Using the spin of an open shell in a 2-RDM bound: 5 electrons in 5 orbitals of the propargyl radical with its C1–C2 bond stretched to 1.40 Å

The propargyl radical (C₃H₃, SMILES C#C[CH2], with its heavy atoms numbered from the left), with its C1–C2 bond stretched from 1.22 to 1.40 Å. It lies in the yz plane. We keep 5 electrons in 5 localized ROHF/cc-pVDZ orbitals of the doublet, and freeze the other 16. Filled in the mean field: 1 = σ(C1–C2), 2 = πy(C1–C2). Half filled: 3 = px(C1) − px(C3). Empty: 4 = πy*(C1–C2), 5 = σ*(C1–C2).

H = Σ h_pq E_pq + ½ Σ (pq|rs)(E_pq E_rs − δ_qr E_ps), where E_pq = a_p†a_q + b_p†b_q, and a and b annihilate up and down electrons. Our bounds are for this finite model, defined by these rounded integrals, with h_pq = h_qp, (pq|rs) = (qp|rs) = (rs|pq) and all others zero. All energies are in millihartree.
h11 = −2981, h22 = −2135, h33 = −1946, h44 = −1891, h55 = −1841, h15 = −69, h24 = −58
(11|11) = 717, (11|22) = 504, (11|33) = 445, (11|44) = 509, (11|55) = 691, (22|22) = 446, (22|33) = 382, (22|44) = 457, (22|55) = 509, (33|33) = 444, (33|44) = 388, (33|55) = 457, (44|44) = 501, (44|55) = 538, (55|55) = 717
(12|12) = 70, (13|13) = 43, (14|14) = 29, (15|15) = 151, (23|23) = 14, (24|24) = 136, (25|25) = 32, (34|34) = 11, (35|35) = 28, (45|45) = 47
(11|15) = −2, (11|24) = −8, (22|15) = 8, (22|24) = 7, (33|15) = 73, (33|24) = 69, (44|15) = −15, (44|24) = −20, (55|24) = −6
(12|14) = −4, (12|25) = 3, (12|45) = 52, (13|35) = 28, (14|25) = 29, (14|45) = −6, (15|24) = 109, (23|34) = 11, (25|45) = −1

How cheaply can we narrow the window on the energy E of the lowest doublet, and how much comes from its spin alone? The variational 2-RDM (two-electron reduced density matrix) lower bound, or bootstrap, is a semidefinite program. Its unknowns are the one- and two-body moments (expectation values), and it minimizes ⟨H⟩ under conditions that the true state meets. The moments that it finds, the minimizer, need not be those of any state. They can be taken real, and averaged over spin rotations and the changes of orbitals' signs that leave H unchanged. For an open shell, averaging over rotations makes the program smaller but the bound weaker. We start with the sum rules ⟨N⟩ = 5, ⟨E_pq N⟩ = 5⟨E_pq⟩ and ⟨S²⟩ = ¾, and with ⟨O†O⟩ ≥ 0 for every O that removes two electrons (the P condition), adds two (Q) or moves one (G). Our plan from the start is to take the state with Sz = S in place of the average over rotations. In the first step we compare that with some cheap conditions, and then we set a target for the gap. At each later step we try further conditions, going on to larger ones, up to a limit, if none gains much. We shortlist them by their results, and from that list keep the cheapest that meets the target, or else the cheapest that gains at least nine tenths as much as the best.

For orbital 1, say, α1 = a1†a1, β1 = b1†b1, α1′ = 1 − α1, n1 = E11, m1 = 2 − n1, S1 is its spin, and z1, s1 and d1 project on zero, single and double occupation. A configuration lists the number of electrons in each orbital. The upper bound comes from a trial state, here the lowest doublet eigenvector, at −7597.045. Its main configurations, with their weights rounded down, are 22100 94.8%, 20120 3.1%, 11111 0.90%, 21110 0.60%, 02102 0.31%, 12101 0.12%. Numbers are computed in floating point unless they are called proved. Proved bounds are rounded outwards. Unproved energies and gains can be off by 1 in their last digit, as we round them so that they add up. Working uses the printed numbers, an expectation value given without working uses the unrounded moments, and a 0 may be a small number rounded.

Step 1. P, Q and G give −7603.422, which leaves a gap of 6.377. We show a few of the moments, rounded, in units of 10⁻⁴. We mostly pick ones that differ a lot from the trial state's, or that a test below depends on.
moment | meaning | trial state | minimizer
d5 | σ*(C1–C2) doubly occupied | 38 | 57
m2 | holes in πy(C1–C2) | 789 | 916
n4 | electrons in πy*(C1–C2) | 787 | 909
z1 | σ(C1–C2) empty | 37 | 61
S4·S5 | spin correlation of πy*(C1–C2) and σ*(C1–C2) | −46 | −100
E51 | an electron from σ(C1–C2) to σ*(C1–C2) | 50 | 46
E51E42 | electrons from σ(C1–C2) to σ*(C1–C2) and from πy(C1–C2) to πy*(C1–C2) | −1613 | −1811
Against the trial state, the minimizer changes the terms of H that move no electrons by +7.78. Among the others, it saves most on moving two electrons from σ(C1–C2) and πy(C1–C2) to πy*(C1–C2) and σ*(C1–C2) (−4.31), then an electron from σ(C1–C2) to σ*(C1–C2) (−2.66), then an electron from πy(C1–C2) to πy*(C1–C2) (−2.52).

In this step we search separately for inequalities that involve the total spin, and reserve up to two numbered tests for them, even if other kinds of test promise more. To find the other numbered tests, we scan thousands of simple inequalities and equations at the minimizer, and pick a few that it breaks, favouring short ones with a large estimated gain.

(1) Let T = S1 + S5, the spin of σ(C1–C2) and σ*(C1–C2), and R = S − T. They must couple to spin ½, so T·S = ½(S² + T² − R²) is 0 if T² = 0, and otherwise has these ranges: T² = ¾, −¼ to ¾; T² = 2, −½ to 1. So T² + 3 T·S ≥ 0.
⟨T²⟩ = ⟨¾ s1 + ¾ s5 + 2 S1·S5⟩ = ¾(92) + ¾(95) + 2(−44) ≈ 52
⟨T·R⟩ = ⟨S1·S2 + S1·S3 + S1·S4 + S2·S5 + S3·S5 + S4·S5⟩ = −83 + 5 + 32 + 32 + 8 + (−100) = −106
With T·S = T² + T·R, ⟨T² + 3 T·S⟩ = ⟨4 T² + 3 T·R⟩ = 4(52) + 3(−106) = −110, which is impossible. The trial state gives 113. Mixing in 110/223 ≈ 49% of the trial state would repair it, so alone it can close at most that much of the gap.

(2) An odd number of electrons in πy*(C1–C2) leaves a net spin. With Y = n4 − 1 and T = S4 + 2 S5, Y + 2Tz is odd, so its square is at least 1, and averaging over rotations gives 3Y² + 4T² ≥ 3.
⟨Y²⟩ = ⟨1 − n4 + 2 d4⟩ = 10000 − 909 + 2(344) = 9779
⟨T²⟩ = ⟨¾ s4 + 3 s5 + 4 S4·S5⟩ = ¾(221) + 3(95) + 4(−100) ≈ 51
⟨3Y² + 4T² − 3⟩ = 3(9779) + 4(51) − 30000 = −459, which is impossible. The trial state gives 499. So alone it can close at most 459/958 ≈ 48% of the gap.

(3) The spin of σ*(C1–C2) can't pair fully with σ(C1–C2) and πy*(C1–C2) at once. They have spin j ≤ 1, and its product with a spin ½ is at least −(j + 1)/2. So S5·(S1 + S4) ≥ −s5.
⟨s5 + S1·S5 + S4·S5⟩ = 95 + (−44) + (−100) = −49, which is impossible. The trial state gives 16.4.

Erdahl's T1 condition is ⟨O†O + OO†⟩ ≥ 0 for any sum O of products of three annihilators. The three-body terms cancel. T2 is like T1, but for products of a creator followed by two annihilators. Braces limit O to some orbitals. Three sets in braces give the orbitals for each of O's three factors. We can ask that a few orbitals have a positive reduced density matrix, with only the electron numbers and spins that the other orbitals can complete. Its higher moments are new unknowns, shared with any other condition on those orbitals.
A condition's cost is its number of Lagrange multipliers: one for an equation or inequality, and r(r + 1)/2 for each spin block with r rows, which makes 1000 for P, Q and G. Its least eigenvalue is that of its matrix at the current minimizer, in the moments' units, with a row for each distinct product of operators. Its gain is the rise in the bound when we add it and solve again. A density matrix has a row for each allowed state. Higher moments are chosen to make the least eigenvalue as large as possible, even where kept conditions share them.
Instead of averaging over rotations, we can take the member |ψ⟩ of the multiplet with Sz = S. Its up and down moments are then separate unknowns, the sum rules say that N↑ − 3, N↓ − 2 and S₊ = Σ a_p†b_p annihilate it, and each block has one change in Sz instead of one spin.
To search for good orbitals for a type of condition, we estimate the gains of many choices, solve with up to three of the most promising, and list the best. Other candidates may just take the orbitals of a numbered test. In all we solve with 14 conditions, and list 10.
condition | cost | least eigenvalue | gain
(1) alone | 1 | – | 0.196
(2) alone | 1 | – | 0.215
(1) for every choice of orbitals | 10 | – | 0.200
density matrix of {4,5} | 15 | −4.9 | 0.215
density matrix of {1,4,5} | 103 | −2.8 | 1.526
T2 on {1,2,4,5}†{5}{1,2} | 172 | −35 | 1.552
T1 on {1,2,4,5} | 220 | −32 | 2.885
density matrices of {1,3,5}, {1,4,5} and {2,3,4} | 309 | −16 | 4.362
T1 on {1,2,4}{1,2,4}{2,3,4,5} | 379 | −156 | 3.470
P, Q and G for Sz = S | 2795 | – | 4.584
Taking Sz = S gains most in this table, but we put a low cap on the others' cost. Adding all of T1 instead would gain 5.487 at a cost of 875. As planned, we take Sz = S from now on, and the gap falls to 1.793. We set a target of 0.2.

Step 2. The unit is now 10⁻⁵.
moment | meaning | trial state | minimizer
m1n5 | holes in σ(C1–C2) times electrons in σ*(C1–C2) | 2445 | 2899
α3 − β3 | spin density of orbital 3 | 99060 | 98934
α4 − β4 | spin density of πy*(C1–C2) | 204 | 353
S2·S4 | spin correlation of πy(C1–C2) and πy*(C1–C2) | −322 | −125
E31E53 | electrons from σ(C1–C2) to orbital 3 and from orbital 3 to σ*(C1–C2) | −5178 | −6114

(4) X = α5 + β5 − β1′ takes integer values, so X(X − 1) ≥ 0.
⟨½X(X − 1)⟩ = ⟨β1′ − β1′α5 − β1′β5 + α5β5⟩ = 955 − 624 − 858 + 496 = −31, which is impossible. The trial state gives 48. So alone it can close at most 31/79 ≈ 39% of the gap.

(5) This tests the amplitude for moving an electron from σ(C1–C2) to σ*(C1–C2) with the T1 operators u = a1b3a5 and v = a3a5b5, writing (u,v) for ⟨u†v + vu†⟩.
(u,u) = ⟨α1β3α5 + α1′β3′α5′⟩ = ⟨α1′ − α1′β3 − α1′α5 + β3α5⟩ = 945 − 138 − 865 + 138 = 80
(v,v) = ⟨α3α5β5 + α3′α5′β5′⟩ = ⟨1 − α3 − α5 − β5 + α3α5 + α3β5 + α5β5⟩ = 100000 − 99467 − 965 − 939 + 827 + 805 + 496 = 757
(u,v) = ⟨−a3†b5†b3a1⟩ = 448
For O = 2u − v, (O,O) = 4(80) + 757 − 4(448) = −715, which is impossible. The trial state gives 110.

(6) This tests the amplitude for moving an electron from σ(C1–C2) to σ*(C1–C2) with the T2 operators u = a3†a1a5 and v = b3†a5b5.
(u,u) = ⟨α1α3′α5 + α1′α3α5′⟩ = ⟨α5 + α1′α3 − α1′α5 − α3α5⟩ = 965 + 807 − 865 − 827 = 80
(v,v) = ⟨β3′α5β5 + β3α5′β5′⟩ = ⟨β3 − β3α5 − β3β5 + α5β5⟩ = 533 − 138 − 134 + 496 = 757
(u,v) = ⟨−a3†b5†b3a1⟩ = 448
For O = 2u − v, (O,O) = 4(80) + 757 − 4(448) = −715, which is impossible. The trial state gives 110.

Spin-resolved P, Q and G count only the part of O|ψ⟩ whose spin equals its Sz = M ≥ 0. With O′ = [S₊, O] and O″ = [S₊, O′], its squared norm is ⟨O†O⟩ − ⟨O′†O′⟩/(2M + 2) + ⟨O″†O″⟩/(2(2M + 2)(2M + 3)). The quadrupole sum rules say that all two-body operators of spin 2 have zero expectation in a doublet.
We solve with 17 conditions, and list 12. From a long list like this one we also drop some at random, but never the best of all.
condition | cost | least eigenvalue | gain
(5) alone | 1 | – | 0.172
(6) alone | 1 | – | 0.191
(4) alone | 1 | – | 0.013
T2 on {3}†{5}{1,5} | 22 | −155 | 0.274
quadrupole sum rules | 55 | – | 0.101
(5) for every choice of orbitals | 60 | – | 0.172
density matrix of {1,4,5} | 205 | – | 0.551
T2 on {2,3,4}†{1,5}{1,5} | 252 | −164 | 0.481
spin-resolved P | 380 | −32 | 0.032
spin-resolved Q | 380 | −35 | 0.039
T1 on {3}{1,2,5}{1,4,5} | 462 | −175 | 0.394
spin-resolved G | 1600 | −148 | 0.244
We keep the density matrix of {1,4,5}, and the gap falls to 1.242.

Step 3. The unit is now 10⁻⁴.
moment | meaning | trial state | minimizer
m2n4 | holes in πy(C1–C2) times electrons in πy*(C1–C2) | 1415 | 1501
α3 − β3 | spin density of orbital 3 | 9906 | 9903
α4 − β4 | spin density of πy*(C1–C2) | 20 | 27
S2·S4 | spin correlation of πy(C1–C2) and πy*(C1–C2) | −32 | −20
E51² | a pair from σ(C1–C2) to σ*(C1–C2) | −1171 | −1291

(7) In a doublet, the spins of πy(C1–C2) and orbital 3 are correlated equally along every axis, since 3 S2z S3z − S2·S3 has spin 2, which can't couple ½ to ½.
⟨3 S2z S3z − S2·S3⟩ = ⟨−½ α2′α3 + ½ β2′α3 + ½ α2′β3 + a2†b3†b2a3 − ½ β2′β3⟩ = −½(382) + ½(393) + ½(1) + 12 − ½(49) = −6.5, which is impossible.

We solve with 13 conditions, and list 9.
condition | cost | least eigenvalue | gain
quadrupole sum rules | 55 | – | 0.288
T2 on {3,5} | 116 | −1.8 | 0.001
T1 on {1,5}{2,4}{2,4} | 116 | −18 | 0.472
T2 on {1,5}†{3}{2,4} | 176 | −10 | 0.094
density matrix of {1,3,5} | 205 | – | 0.188
T2 on {2,3,4}†{1,5}{1,5} | 252 | −9.5 | 0.120
spin-resolved Q | 380 | −2.9 | 0.039
spin-resolved P | 380 | −2.5 | 0.006
spin-resolved G | 1600 | −10 | 0.167
The last addition has raised the gain of the quadrupole sum rules from 0.101 to 0.288. We keep T1 on {1,5}{2,4}{2,4}, and the gap falls to 0.770.

Step 4. The unit is now 10⁻⁵.
moment | meaning | trial state | minimizer
s3 | orbital 3 singly occupied | 100000 | 99914
α3 − β3 | spin density of orbital 3 | 99060 | 98980
α4 − β4 | spin density of πy*(C1–C2) | 204 | 251
S2·S5 | spin correlation of πy(C1–C2) and σ*(C1–C2) | 225 | 261
E31E53 | electrons from σ(C1–C2) to orbital 3 and from orbital 3 to σ*(C1–C2) | −5178 | −5661
Against the trial state, the minimizer changes the terms of H that move no electrons by +1.54. Among the others, it saves most on moving a pair from σ(C1–C2) to σ*(C1–C2) (−0.73), then two electrons from σ(C1–C2) and πy(C1–C2) to πy*(C1–C2) and σ*(C1–C2) (−0.71), then a pair from πy(C1–C2) to πy*(C1–C2) (−0.50).

(8) The spin of πy(C1–C2) can couple to σ*(C1–C2) only while that holds one electron, and S2·S5 is −¾ in a singlet and ¼ in a triplet. So S2·S5 ≤ ¼ s5.
⟨¼ s5 − S2·S5⟩ = ¼(970) − 261 = −18.5, which is impossible. The trial state gives 33.

(9) This tests the amplitude for moving an electron from σ(C1–C2) to σ*(C1–C2) with the T2 operators u = a3†a1a5, v = b3†a5b5, w = a3†a2a4 and x = b5†b3a5.
(u,u) = ⟨α1α3′α5 + α1′α3α5′⟩ = ⟨α5 + α1′α3 − α1′α5 − α3α5⟩ = 116
(v,v) = ⟨β3′α5β5 + β3α5′β5′⟩ = ⟨β3 − β3α5 − β3β5 + α5β5⟩ = 825
(w,w) = ⟨α2α3′α4 + α2′α3α4′⟩ = ⟨α4 + α2′α3 − α2′α4 − α3α4⟩ = 566
(x,x) = ⟨β3α5β5′ + β3′α5′β5⟩ = ⟨β5 + β3α5 − β3β5 − α5β5⟩ = 508
(u,v) = ⟨−a3†b5†b3a1⟩ = 375
(u,w) = ⟨a1†a5†a4a2⟩ = −95
(u,x) = ⟨a1†b5†b3a3⟩ = −42
(v,w) = 0
(v,x) = 0
(w,x) = 0
For O = 7u − 3v + w + x, (O,O) = 49(116) + 9(825) + 566 + 508 − 42(375) + 14(−95) + 14(−42) − 6(0) − 6(0) + 2(0) = −3485, which is impossible. The trial state gives 1144. So alone it can close at most 3485/4629 ≈ 75% of the gap.

We solve with 15 conditions, and list 11.
condition | cost | least eigenvalue | gain
(9) alone | 1 | – | 0.068
(9) with any coefficients | 10 | −60 | 0.073
(8) for every choice of orbitals | 20 | – | 0.010
T2 on {3}†{1,5}{1,5} | 32 | −60 | 0.064
quadrupole sum rules | 55 | – | 0.249
T2 on {1,3} | 116 | −21 | 0.003
T1 on {1,5}{1,5}{2,3} | 116 | −65 | 0.108
density matrix of {1,3,5} | 205 | – | 0.232
spin-resolved P | 380 | −16 | 0.010
spin-resolved Q | 380 | −28 | 0.034
spin-resolved G | 1600 | −49 | 0.071
The last addition has raised the gain of the density matrix of {1,3,5} from 0.188 to 0.232. We keep the quadrupole sum rules, and the gap falls to 0.521.

Step 5. The unit is now 10⁻⁴.
moment | meaning | trial state | minimizer
s3 | orbital 3 singly occupied | 10000 | 9992
m1n5 | holes in σ(C1–C2) times electrons in σ*(C1–C2) | 244 | 256
α1 − β1 | spin density of σ(C1–C2) | 7 | 12
α3 − β3 | spin density of orbital 3 | 9906 | 9898
E51E42 | electrons from σ(C1–C2) to σ*(C1–C2) and from πy(C1–C2) to πy*(C1–C2) | −1613 | −1660

(10) This tests the amplitude for moving two electrons from πy(C1–C2) and πy*(C1–C2) to σ(C1–C2) and σ*(C1–C2) with the T1 operators u = a1b1a5 and v = a1b2a4.
(u,u) = ⟨α1β1α5 + α1′β1′α5′⟩ = ⟨α5 + α1′β1′ − α1′α5 − β1′α5⟩ = 98 + 40 − 78 − 55 = 5
(v,v) = ⟨α1β2α4 + α1′β2′α4′⟩ = ⟨α4 + α1′β2′ − α1′α4 − β2′α4⟩ = 411 + 42 − 23 − 369 = 61
(u,v) = ⟨a5†b1†b2a4⟩ = −25
For O = 3u + v, (O,O) = 9(5) + 61 + 6(−25) = −44, which is impossible. The trial state gives 5.2.

We solve with 14 conditions, and list 10.
condition | cost | least eigenvalue | gain
(10) with any coefficients | 3 | −4.4 | 0.095
density matrix of {1,3} | 26 | – | 0.003
T2 on {1,3} | 116 | −0.95 | 0.001
(10) for every choice of orbitals | 120 | – | 0.092
density matrix of {1,3,5} | 205 | – | 0.065
spin-resolved P | 380 | −0.30 | 0.006
spin-resolved Q | 380 | −0.20 | 0.001
T2 on {4,5}†{1,2}{1,5} | 462 | −2.9 | 0.059
T1 on {1,2,5}{1,2,5}{2,4,5} | 482 | −7.5 | 0.184
spin-resolved G | 1600 | −1.5 | 0.025
The last addition has cut the gain of spin-resolved Q from 0.034 to 0.001. We keep T1 on {1,2,5}{1,2,5}{2,4,5}, and the gap falls to 0.337.

Step 6. The unit is now 10⁻⁵.
moment | meaning | trial state | minimizer
s3 | orbital 3 singly occupied | 100000 | 99967
m1n5 | holes in σ(C1–C2) times electrons in σ*(C1–C2) | 2445 | 2503
α2 − β2 | spin density of πy(C1–C2) | 563 | 587
α3 − β3 | spin density of orbital 3 | 99060 | 99019
E51E42 | electrons from σ(C1–C2) to σ*(C1–C2) and from πy(C1–C2) to πy*(C1–C2) | −16126 | −16640

(11) This tests the amplitude for moving two electrons from πy(C1–C2) and πy*(C1–C2) to σ(C1–C2) and σ*(C1–C2) with the T1 operators u = a1a5b5, v = a3b3a5, w = a2b4a5 and x = b2a4a5.
(u,u) = ⟨α1α5β5 + α1′α5′β5′⟩ = ⟨α1′ − α1′α5 − α1′β5 + α5β5⟩ = 47
(v,v) = ⟨α3β3α5 + α3′β3′α5′⟩ = ⟨1 − α3 − β3 − α5 + α3β3 + α3α5 + β3α5⟩ = 11
(w,w) = ⟨α2β4α5 + α2′β4′α5′⟩ = ⟨α2′ − α2′β4 − α2′α5 + β4α5⟩ = 646
(x,x) = ⟨β2α4α5 + β2′α4′α5′⟩ = ⟨β2′ − β2′α4 − β2′α5 + α4α5⟩ = 349
(u,v) = ⟨−a1†b5†b3a3⟩ = 14
(u,w) = ⟨−a1†b5†b4a2⟩ = 170
(u,x) = ⟨a1†b5†b2a4⟩ = −82
(v,w) = ⟨a2†b4†b3a3⟩ = −13
(v,x) = ⟨−a4†b2†b3a3⟩ = 22
(w,x) = ⟨−a2†b4†b2a4⟩ = −217
For O = 8u − 6v − 2w + x, (O,O) = 64(47) + 36(11) + 4(646) + 349 − 96(14) − 32(170) + 16(−82) + 24(−13) − 12(22) − 4(−217) = −1467, which is impossible. The trial state gives 79.

T2′ extends T2 by letting each of its two squares add its own single annihilators, on any of the same orbitals, to O.
We solve with 26 conditions, and list 12.
condition | cost | least eigenvalue | gain
(11) alone | 1 | – | 0.009
spin-resolved Q | 380 | −1.3 | 0.001
spin-resolved P | 380 | −1.0 | 0.002
T1 on {5}{1,2,3}{3,4,5} | 410 | −15 | 0.015
T1 on {2,3,4}{2,3,4}{3,4,5} | 482 | −11 | 0.004
T2 on {2,3,4} | 1422 | −1.3 | 0.000
spin-resolved G | 1600 | −2.5 | 0.009
T2′ on {1,3,5} | 1896 | −7.8 | 0.002
all of T1 | 2660 | −22 | 0.037
T2 on {1,2,4,5}†{1,2,4}{2,4,5} | 7080 | −27 | 0.106
T2′ on {1,2,4,5} | 9912 | −64 | 0.228
T2 on {1,2,3,4,5}†{2,4,5}{2,3,4,5} | 12060 | −18 | 0.019
We keep T2′ on {1,2,4,5}, and the gap falls to 0.109.

That meets the target. All three spin-resolved conditions and the quadrupole sum rules, in place of our additions, would leave 1.476. Leaving out each addition in turn would lose 0.000, 0.000, 0.055, 0.001 and 0.228. So T1 on {1,2,5}{1,2,5}{2,4,5}, the costliest that the target can spare, could now be dropped, which would save 482 and leave a gap of 0.110. For comparison, P, Q and G for Sz = S would leave 0.315 with all of T1 at a cost of 2660, or 0.030 with all of T2′ at a cost of 36960.

For the conditions that we kept, the Lagrange multipliers write H as a constant plus terms with nonnegative expectation values (a sum-of-squares certificate, too long to print). Rounding them and the trial state, checking in exact arithmetic and rounding the result outwards proves −7597.155 ≤ E ≤ −7597.045.
Evaluating the certificate in the trial state shows where the remaining gap is, rounded so as to add up: 0.001 in P, 0.003 in Q, 0.071 in G, 0.001 in the density matrix of {1,4,5} and 0.033 in T2′ on {1,2,4,5}. The other conditions have under 0.001 each.